Sharing the kinetic energy among the terms of the potential −0.25/√r + 10 ln r + r² + r³ in four dimensions

In the continuum in four dimensions, H = −∇² + V(r) (ħ = 1, mass ½), with V(r) = −0.25/√r + 10 ln r + r² + r³. Bound the lowest level E for ℓ = 0 and ℓ = 2 by splitting H into four one-term problems. Errors, in brackets, are relative to the kinetic energy.

Bounds are rounded outwards (lower ones down, upper ones up), and the scaled levels ε are rounded down. Errors come from the printed numbers.

Give each term a share x of T = −∇². The lowest level of a sum is at least the sum of the lowest levels, which by scaling are 0.25^(4/3) ε/x^(1/3) for −0.25/√r, 10[ε − ½ ln(10/x)] for 10 ln r, √x ε for r² and x^(3/5) ε for r³. Each ε is the level for coefficients of unit size. It depends on λ, where the centrifugal term is (λ² − ¼)/r². For r², ε = 2 + 2λ. Validated node counts bound ε from below in the other cases. The best shares make ⟨T⟩ equal in the pieces' own ground states. Next, λ²/r² can have its own shares y, so that a piece's kinetic part is proportional to x(−d²/dr² − 1/(4r²)) + yλ²/r², and its own λ is λ√(y/x). The best y make the pieces agree on ⟨1/r²⟩ too. Moments are uncertified, as is a piece's slack, which is its energy in the true state minus its lowest level. Errors are measured from the middle of the true level's interval.

For ℓ = 0, λ = 1, and the true level has 3.479235 < E < 3.479236, ⟨T⟩ ≈ 6.59 and ⟨1/r²⟩ ≈ 3.67. With ε = −0.34284, 1.38618, 4 and 4.78991, equal shares give −0.086 − 4.583 + 2.000 + 2.085, or E ≥ −0.59 (62%), and ⟨T⟩ ≈ 0.114, 20.0, 4.00 and 5.00. Shares 0.012, 0.7662, 0.0938 and 0.128 give −0.2358 + 1.0173 + 1.2251 + 1.3953, or E ≥ 3.401 (1.2%), with ⟨T⟩ ≈ 6.55, 6.53, 6.53 and 6.54, and ⟨1/r²⟩ ≈ 4.04, 3.79, 3.27 and 3.12. With both kinds of share:
term | x | y | own λ | ε | level | ⟨1/r²⟩ | share of slack
−0.25/√r | 0.0089 | 0.0143 | 1.2676 | −0.309667 | −0.2353 | 3.68 | 1%
10 ln r | 0.6911 | 0.8177 | 1.0877 | 1.43585 | 0.9982 | 3.67 | 34%
r² | 0.12 | 0.0741 | 0.78581 | 3.57162 | 1.2372 | 3.67 | 13%
r³ | 0.18 | 0.0939 | 0.72226 | 4.03747 | 1.4430 | 3.67 | 52%
This sums to E ≥ 3.443 (0.55%), so y removes 54% of the error. The radial function exp(−½(r/b)²) has ⟨H⟩ ≈ 2/b² − 0.229766/√b + 2.11392 + 10 ln b + 2b² + 3.32335b³. At b = 0.553 that is 6.540 − 0.309 − 3.810 + 0.612 + 0.562, so E ≤ 3.60 (1.8%). The radial function exp(−½(r/b)^1.6) has ⟨H⟩ ≈ 1.2273188/b² − 0.2058127/√b + 4.394729 + 10 ln b + 3.327205b² + 7.36993b³. At b = 0.432 that is 6.576425 − 0.313134 − 3.998568 + 0.620936 + 0.594175, so E ≤ 3.47984 (0.0092%).

For ℓ = 2, λ = 3, and the true level has 15.25242 < E < 15.25243, ⟨T⟩ ≈ 10.0 and ⟨1/r²⟩ ≈ 0.856. With ε = −0.200595, 2.15784, 8 and 10.6924, equal shares give −0.05 + 3.13 + 4.00 + 4.65, or E ≥ 11.7 (36%), and ⟨T⟩ ≈ 0.0669, 20.0, 8.00 and 11.2. Shares 0.00586, 0.50114, 0.161 and 0.332 give −0.1752 + 6.6111 + 3.2100 + 5.5177, or E ≥ 15.163 (0.89%), with ⟨T⟩ ≈ 9.97, 9.98, 9.97 and 9.97, and ⟨1/r²⟩ ≈ 0.919, 0.895, 0.831 and 0.810. With both kinds of share:
term | x | y | own λ | ε | level | ⟨1/r²⟩
−0.25/√r | 0.0032 | 0.0066 | 4.3084 | −0.163273 | −0.1745 | 0.857
10 ln r | 0.35 | 0.5444 | 3.7415 | 2.33987 | 6.6367 | 0.857
r² | 0.19 | 0.151 | 2.6744 | 7.34888 | 3.2033 | 0.858
r³ | 0.4568 | 0.298 | 2.4231 | 8.91512 | 5.5714 | 0.856
This sums to E ≥ 15.236 (0.16%), so y removes 82% of the error. The radial function r² exp(−½(r/b)^1.8) has ⟨H⟩ ≈ 3.017457/b² − 0.172344/√b + 7.63865 + 10 ln b + 5.315691b² + 13.480033b³. At b = 0.549 that is 10.011437 − 0.232600 + 1.642082 + 1.602155 + 2.230530, so E ≤ 15.2537 (0.013%).